Frustrating spins 1/2 on a 13-site fragment of the kagome lattice

All 13 sites have spin s = 1/2. H = Σ J Sᵢ·Sⱼ over 19 bonds:
J = 2 on 5–7, 6–10, 8–11, 9–11
J = 1 on 1–5, 2–5, 3–6, 4–6, 7–8, 9–10, 11–13, 12–13
J = x on 1–2, 2–3, 3–4, 5–8, 6–9, 8–9, 11–12
As x rises from 0, bound the first point x* at which the ground state's total spin changes.

Bounds are rounded outwards (lower ones down, upper ones up), and the intercepts and slopes of the states' lines are rounded up. Percentages come from the printed bounds.

Write H = A + xB. For x ≤ 0, Lieb–Mattis applies to the sublattices {1,2,3,4,7,10,11,12} and {5,6,8,9,13}, of spins 8×1/2 = 4 and 5×1/2 = 5/2, so S = 3/2. Let E be the lowest energy with S = 3/2, and F that of the other 6 sectors. Certified diagonalization (0.2 s) gives, at x = 0:
S | multiplets | energy ≥ | slope ⟨B⟩ ≤
1/2 | 429 | −6.758 | 0.886
3/2 | 572 | −6.847 | 1.399
5/2 | 429 | −6.305 | 1.189
7/2 | 208 | −5.375 | 0.951
9/2 | 65 | −2.537 | 1.259
The 2 sectors left out have energy ≥ 0.376.

Split B into solvable pieces, with S(…) summing spins:
  0.5 S₂·S(1,3) ≥ −0.5×(1/2)×(1 + 1) = −0.5; likewise S₃·S(2,4)
  0.5 S₈·S(5,9) ≥ −0.5×(1/2)×(1 + 1) = −0.5; likewise S₉·S(6,8)
  0.5 S₁·S₂ ≥ −0.5×(1/2)×(1/2 + 1) = −0.375; likewise S₃·S₄
  0.5 S₅·S₈ ≥ −0.5×(1/2)×(1/2 + 1) = −0.375; likewise S₆·S₉
  S₁₁·S₁₂ ≥ −(1/2)×(1/2 + 1) = −0.75
Pairs in several pieces get their full J: 2×0.5 = 1 on 1–2, 2–3, 5–8, 8–9 (and pairs equivalent by symmetry). So B ≥ −2×0.5 − 2×0.5 − 2×0.375 − 2×0.375 − 0.75 = −4.25. By Weyl, F ≥ −6.758 − 4.25x while E's state at x = 0 gives E ≤ −6.846 + 1.399x, so x* ≥ 0.088/5.649 ≥ 0.0155.

E and F are concave, so they lie above their chords and below their states' lines ⟨A⟩ + x⟨B⟩. The spin holds while one of E's lines is under F's chords, and has changed once one of F's lines is under E's chords. A coarse scan first finds the spin changed at x = 0.5, so start there.
x = 0.5: E ≥ −6.408 with line −6.171 − 0.471x, and F ≥ −6.656 (S = 1/2) with line −6.533 − 0.243x.
  −6.846 + 1.399x minus F's chord is −0.088 at 0 and 0.5095 at 0.5, so x* ≥ 0.5×0.088/0.5975 ≥ 0.073.
  −6.533 − 0.243x minus E's chord is 0.314 at 0 and −0.2465 at 0.5, so x* ≤ 0.5×0.314/0.5605 ≤ 0.29.
x = 0.2: E ≥ −6.572 with line −6.841 + 1.353x, and F ≥ −6.633 (S = 1/2) with line −6.684 + 0.263x.
  −6.841 + 1.353x minus F's chord is −0.083 at 0 and 0.0626 at 0.2, so x* ≥ 0.2×0.083/0.1456 ≥ 0.114.
  −6.684 + 0.263x minus E's chord is 0.163 at 0 and −0.0594 at 0.2, so x* ≤ 0.2×0.163/0.2224 ≤ 0.147.
x = 0.13: E ≥ −6.667 with line −6.844 + 1.37x, and F ≥ −6.661 (S = 1/2) with line −6.731 + 0.548x.
  [0, 0.13] is safe: at worst, at 0.13, −6.665 < −6.661.
  −6.844 + 1.37x minus F's chord is −0.0049 at 0.13 and 0.063 at 0.2, so x* ≥ 0.13 + 0.07×0.0049/0.0679 ≥ 0.1350.
  −6.731 + 0.548x minus E's chord is 0.00724 at 0.13 and −0.0494 at 0.2, so x* ≤ 0.13 + 0.07×0.00724/0.05664 ≤ 0.1390.
x = 0.14: E ≥ −6.6531 with line −6.8445 + 1.3674x, and F ≥ −6.6555 (S = 1/2) with line −6.7265 + 0.508x.
  −6.8445 + 1.3674x minus F's chord is −0.005738 at 0.13 and 0.002436 at 0.14, so x* ≥ 0.13 + 0.01×0.005738/0.008174 ≥ 0.1370.
  −6.7265 + 0.508x minus E's chord is 0.00654 at 0.13 and −0.00228 at 0.14, so x* ≤ 0.13 + 0.01×0.00654/0.00882 ≤ 0.1375.

So 0.1370 ≤ x* ≤ 0.1375. The width is 0.36% of the lower end, and Weyl's bound reached 11% of that end. To first order in x, S = 1/2 would cross at (−6.758 + 6.847)/(1.399 − 0.886) ≈ 0.173. Classical spins start to cant near 0.137. Further diagonalization finds a ground state with S = 1/2 at x = 0.138, 0.5, 1, 1.5, 2, 3, 5 and 10.